26 free fermions in an octomino

· A · ·
· B · ·
C D E F
G H · ·

A to H are unit squares. Spinless fermions fill the lowest 26 levels λₙ of the continuum −∇² in their union, which has hard walls. Bound each level and the total energy. Which level is sin πx sin πy?

Bounds are rounded outwards (lower ones down, upper ones up). Gaps and percentages come from the printed bounds.

With area 8, the Li–Yau bound on the sum is 2π×26²/8 ≥ 530.9. Cutting the region into rectangles, and freeing each side that isn't entirely wall, lowers every level. A rectangle's levels are π² times the sum of (half-waves/length)² along x and y:

piece | size | hard on | levels/π²
AB | 1×2 | left, right, top | 1 + (1/4)² = 17/16; 1 + (3/4)² = 25/16; 1 + (5/4)² = 41/16; 1 + (7/4)² = 65/16; 2² + (1/4)² = 65/16; 2² + (3/4)² = 73/16; too high: 2² + (5/4)² = 89/16
CDGH | 2×2 | left, bottom | (1/4)² + (1/4)² = 1/8; (1/4)² + (3/4)² = 5/8; (3/4)² + (1/4)² = 5/8; (3/4)² + (3/4)² = 9/8; (1/4)² + (5/4)² = 13/8; (5/4)² + (1/4)² = 13/8; (3/4)² + (5/4)² = 17/8; (5/4)² + (3/4)² = 17/8; (1/4)² + (7/4)² = 25/8; (5/4)² + (5/4)² = 25/8; (7/4)² + (1/4)² = 25/8; (3/4)² + (7/4)² = 29/8; (7/4)² + (3/4)² = 29/8; (5/4)² + (7/4)² = 37/8; (7/4)² + (5/4)² = 37/8; too high: (1/4)² + (9/4)² = 41/8
EF | 2×1 | right, bottom, top | (1/4)² + 1 = 17/16; (3/4)² + 1 = 25/16; (5/4)² + 1 = 41/16; (1/4)² + 2² = 65/16; (7/4)² + 1 = 65/16; (3/4)² + 2² = 73/16; too high: (5/4)² + 2² = 89/16

Hard partitions raise every level:

piece | size | levels/π²
AB | 1×2 | 1 + (1/2)² = 5/4; 1 + 1 = 2; 1 + (3/2)² = 13/4; 2² + (1/2)² = 17/4; 1 + 2² = 5; 2² + 1 = 5; 2² + (3/2)² = 25/4; too high: 1 + (5/2)² = 29/4
CDGH | 2×2 | (1/2)² + (1/2)² = 1/2; (1/2)² + 1 = 5/4; 1 + (1/2)² = 5/4; 1 + 1 = 2; (1/2)² + (3/2)² = 5/2; (3/2)² + (1/2)² = 5/2; 1 + (3/2)² = 13/4; (3/2)² + 1 = 13/4; (1/2)² + 2² = 17/4; 2² + (1/2)² = 17/4; (3/2)² + (3/2)² = 9/2; 1 + 2² = 5; 2² + 1 = 5; (3/2)² + 2² = 25/4; 2² + (3/2)² = 25/4; too high: (1/2)² + (5/2)² = 13/2
EF | 2×1 | (1/2)² + 1 = 5/4; 1 + 1 = 2; (3/2)² + 1 = 13/4; (1/2)² + 2² = 17/4; 1 + 2² = 5; 2² + 1 = 5; (3/2)² + 2² = 25/4; too high: (5/2)² + 1 = 29/4

Crouzeix–Raviart levels μₙ on triangles of diameter at most h give 1/λₙ ≤ 1/μₙ + (0.1893h)² (Liu). This proves λ₃₀ ≥ 60.6, which lets the Lehmann–Goerisch method turn 29 piecewise polynomial Ritz functions into lower bounds. Level by level, there are four lower bounds and two upper ones:

n | ≥ cut | ≥ enclosing 4×4 box | ≥ Liu | ≥ Lehmann | ≤ Ritz | ≤ partitioned
1 | 1.23 | 1.23 | 4.30 | 4.32814 | 4.32816 | 4.94
2 | 6.16 | 3.08 | 8.60 | 8.64667 | 8.64669 | 12.34
3 | 6.16 | 3.08 | 11.31 | 11.35271 | 11.35273 | 12.34
4 | 10.48 | 4.93 | 12.23 | 12.27126 | 12.27127 | 12.34
5 | 10.48 | 6.16 | 12.28 | 12.31556 | 12.31557 | 12.34
6 | 11.10 | 6.16 | 15.46 | 15.53727 | 15.53729 | 19.74
7 | 15.42 | 8.01 | 16.49 | 16.57296 | 16.57298 | 19.74
8 | 15.42 | 8.01 | 19.64 | 19.73920 | 19.73921 | 19.74
9 | 16.03 | 10.48 | 22.27 | 22.43682 | 22.43686 | 24.68
10 | 16.03 | 10.48 | 22.57 | 22.70232 | 22.70233 | 24.68
11 | 20.97 | 11.10 | 26.57 | 26.76712 | 26.76716 | 32.08
12 | 20.97 | 12.33 | 26.76 | 26.92444 | 26.92445 | 32.08
13 | 25.29 | 12.33 | 31.45 | 31.70383 | 31.70387 | 32.08
14 | 25.29 | 15.42 | 31.50 | 31.74722 | 31.74725 | 32.08
15 | 30.84 | 15.42 | 36.76 | 37.06521 | 37.06529 | 41.95
16 | 30.84 | 16.03 | 36.89 | 37.29883 | 37.29899 | 41.95
17 | 30.84 | 16.03 | 38.65 | 39.05615 | 39.05637 | 41.95
18 | 35.77 | 17.88 | 41.13 | 41.45083 | 41.45109 | 41.95
19 | 35.77 | 17.88 | 41.83 | 42.19805 | 42.19833 | 44.42
20 | 40.09 | 19.73 | 42.88 | 43.26791 | 43.26819 | 49.35
21 | 40.09 | 20.97 | 44.40 | 44.83029 | 44.83057 | 49.35
22 | 40.09 | 20.97 | 45.89 | 46.40382 | 46.40406 | 49.35
23 | 40.09 | 22.82 | 46.79 | 47.25921 | 47.25959 | 49.35
24 | 45.03 | 22.82 | 48.81 | 49.34762 | 49.34812 | 49.35
25 | 45.03 | 24.67 | 48.81 | 49.34762 | 49.34812 | 49.35
26 | 45.64 | 24.67 | 51.93 | 52.61959 | 52.62037 | 61.69

Below, bracketing sums the cut and partitioned columns, and the finer Liu row and the last row sum theirs. The other rows are separate runs. Rows with a polynomial degree use Lehmann–Goerisch and Ritz, on meshes that are plain or graded towards the re-entrant corners. Liu's totals are compared with the last upper bound.

method | size | total ≥ | total ≤ | gap/upper | time
bracketing | 3 and 3 pieces | 661 | 862 | 23% | –
Liu, h = 0.25 | 736 edges | 699.6 | – | 12% | 0.1 s
Liu, h = 0.063 | 12160 edges | 786.2 | – | 0.88% | 3.4 s
degree 2 | 225 functions | no bound, as Ritz value 29 is 61.88 | 810.8 | – | 30 ms
degree 3 | 529 functions | 787.1 | 795.2 | 1.0% | 90 ms
degree 3, graded | 835 functions | 789.2 | 794.6 | 0.68% | 0.1 s
degree 5, graded | 3261 functions | 793.1906 | 793.1950 | 0.00055% | 0.5 s

The function sin πx sin πy vanishes on every grid line, so 2π² = 19.739… is an exact level. Only the enclosure of λ₈ contains it, so it is that level, and simple. It has 8 nodal domains, which is all that Courant's theorem allows.